Rotational levels of ²⁸Si¹²C⁻ up to J = 80

For the ²Σ⁺ state of ²⁸Si¹²C⁻, with electron spin ignored, let ρ = r/(1.691 Å) > 0 be the scaled bond length and z = 1 − 1/ρ. At rotational quantum number J, in cm⁻¹,

H_J = 0.702(−d²/dρ² + J(J + 1)/ρ²) + V, V = 368900z² − 335000z³ − 600000z⁴ + 7000z⁵ + 9500000z⁶.

The constant B = 0.702 belongs to the reduced mass 8.3979 u. V was fitted to CCSD(T)/def2-TZVPPD energies from 1.45 to 2.02 Å (rms error 5 cm⁻¹ about its unrounded minimum) and made to keep a single well outside that range; the rounded numbers define H_J.

Bound the lowest eigenvalue E(J) for J ≤ 80, and the rotational constant B₀ = 0.702⟨1/ρ²⟩ of the J = 0 state. All claims are about this model, not about experiment.

Bounds, including the coefficients of linear ones, the range of B₀'s percentage change and any figure marked "at least", are rounded outwards (lower ones down, upper ones up). Gaps and percentages come from the printed numbers.

By Sturm's theorem V ≥ 285490(z − 0.00034)² − 0.2 for all z < 1. The right side is Kratzer's potential, 285490/ρ² − 570785.9/ρ + 285295.7. Its 1/ρ² term joins the centrifugal one, leaving a Coulomb problem at any J. With g = 285490/0.702 = 406680.912 and n = ½ + √(g + (J + ½)²),

E(J) ≥ 285490·0.99966²·(1 − g/n²) − 0.2.

At J = 0, n = 638.215581 and E ≥ 446; at J = 80, n = 643.276137 and E ≥ 4910. The curve 284000z², also under V and with its own g = 404558.405, gives a lower bound β on the next level when n is raised by 1.

Trial functions ρ^p exp(−bρ) have rational moments. For J = 0 take p = 721.7 and b = 720, so that (1443.4 − k)⟨zᵏ⁺¹⟩ = (3.4 − 2k)⟨zᵏ⟩ + k⟨zᵏ⁻¹⟩ and ⟨z⟩ = 0.00236, ⟨z²⟩ = 0.000695575, ⟨z³⟩ = 2.98×10⁻⁶, ⟨z⁴⟩ = 1.44×10⁻⁶, ⟨z⁵⟩ = 3.67×10⁻⁹ and ⟨z⁶⟩ = 5.00×10⁻⁹. The kinetic energy is 0.702·720²/1442.4 = 252.300 and ⟨V⟩ = 256.598 − 0.998 − 0.866 + 3×10⁻⁵ + 0.048. The sum ε, rounded up below, is an upper bound, and with the variance σ² Temple's lower bound is ε − σ²/(β − ε).

J | Kratzer's bound | p | b | ε | σ² | β | Temple's bound
0 | 446 | 721.7 | 720 | 507.09 | 225 | 1334 | 506.80
20 | 740 | 722.3 | 720 | 800.52 | 224 | 1627 | 800.24
40 | 1590 | 720.94 | 717 | 1650.20 | 227 | 2473 | 1649.91
60 | 2985 | 716.7 | 710 | 3048.27 | 241 | 3863 | 3047.96
80 | 4910 | 714.6 | 704 | 4981.72 | 245 | 5780 | 4981.41

At J = 80 the gap between the bounds, relative to the rotational energy 4475, is 1.6% with Kratzer's curve (200 ms) and 0.0069% with Temple's (60 ms, given β). Mixing in the powers ρ^(p−2) to ρ^(p+2) gives [4981.63377, 4981.63389], or 2.7×10⁻⁶% (4 ms, given β, p and b), and with ρ^(p−4) to ρ^(p+4) the gap is 2.2×10⁻⁷% (6 ms). Those nine functions give 507.00663 ≤ E(0) ≤ 507.00664, 800.44216 ≤ E(20) ≤ 800.44217, 1650.11791 ≤ E(40) ≤ 1650.11792, 3048.18025 ≤ E(60) ≤ 3048.18026 and 4981.63387 ≤ E(80) ≤ 4981.63388.

H_J is linear in λ = J(J + 1), so E is a minimum of linear functions and concave in λ. It lies above the chord from λ = 0 to 6480, and below the line given by the J = 0 trial function, whose ⟨1/ρ²⟩ is 1440²/(1443.4·1442.4). For all 81 values of J at once,

507 + 0.690528λ ≤ E(J) ≤ 507.09 + 0.699182λ.

At J = 40 (λ = 1640) this reads 1639.46592 ≤ E ≤ 1653.74848. The chord loses 11 there, against 60 for Kratzer's curve.

B₀ is the slope at λ = 0, so it lies between the slopes of the chords on either side. The operator is just as well defined for the unphysical λ = ±¼. Thirteen functions give E ≥ 506.831830716 at λ = −¼, E ≤ 507.006635727 at 0 and E ≥ 507.181440568 at ¼, so 0.69921936 ≤ B₀ ≤ 0.69922005. Zero-point motion thus changes the rotational constant of ²⁸Si¹²C⁻ by −0.3962% to −0.3960%. Dunham's first-order estimate, with ω = 2√(0.702·368900) and a₁ = −335000/368900 − 2, is B + 3B²(1 + a₁)/ω = 0.69922831, too high by at least 8.2×10⁻⁶.

Concavity also makes the rigid rotor E(0) + B₀λ an upper bound. Its certified excess, beside the usual centrifugal estimate (0.702²/368900)λ², is:

J | excess | estimate
20 | [0.23659, 0.23691] | 0.235648
40 | [3.6084, 3.6097] | 3.5930
60 | [17.9692, 17.9718] | 17.8948
80 | [56.3142, 56.3187] | 56.094

At J = 80 the estimate is too low by at least 0.22.

Gaps and ratios use the printed bounds unless stated. Intermediate decimals and uncertified values are each rounded from full precision.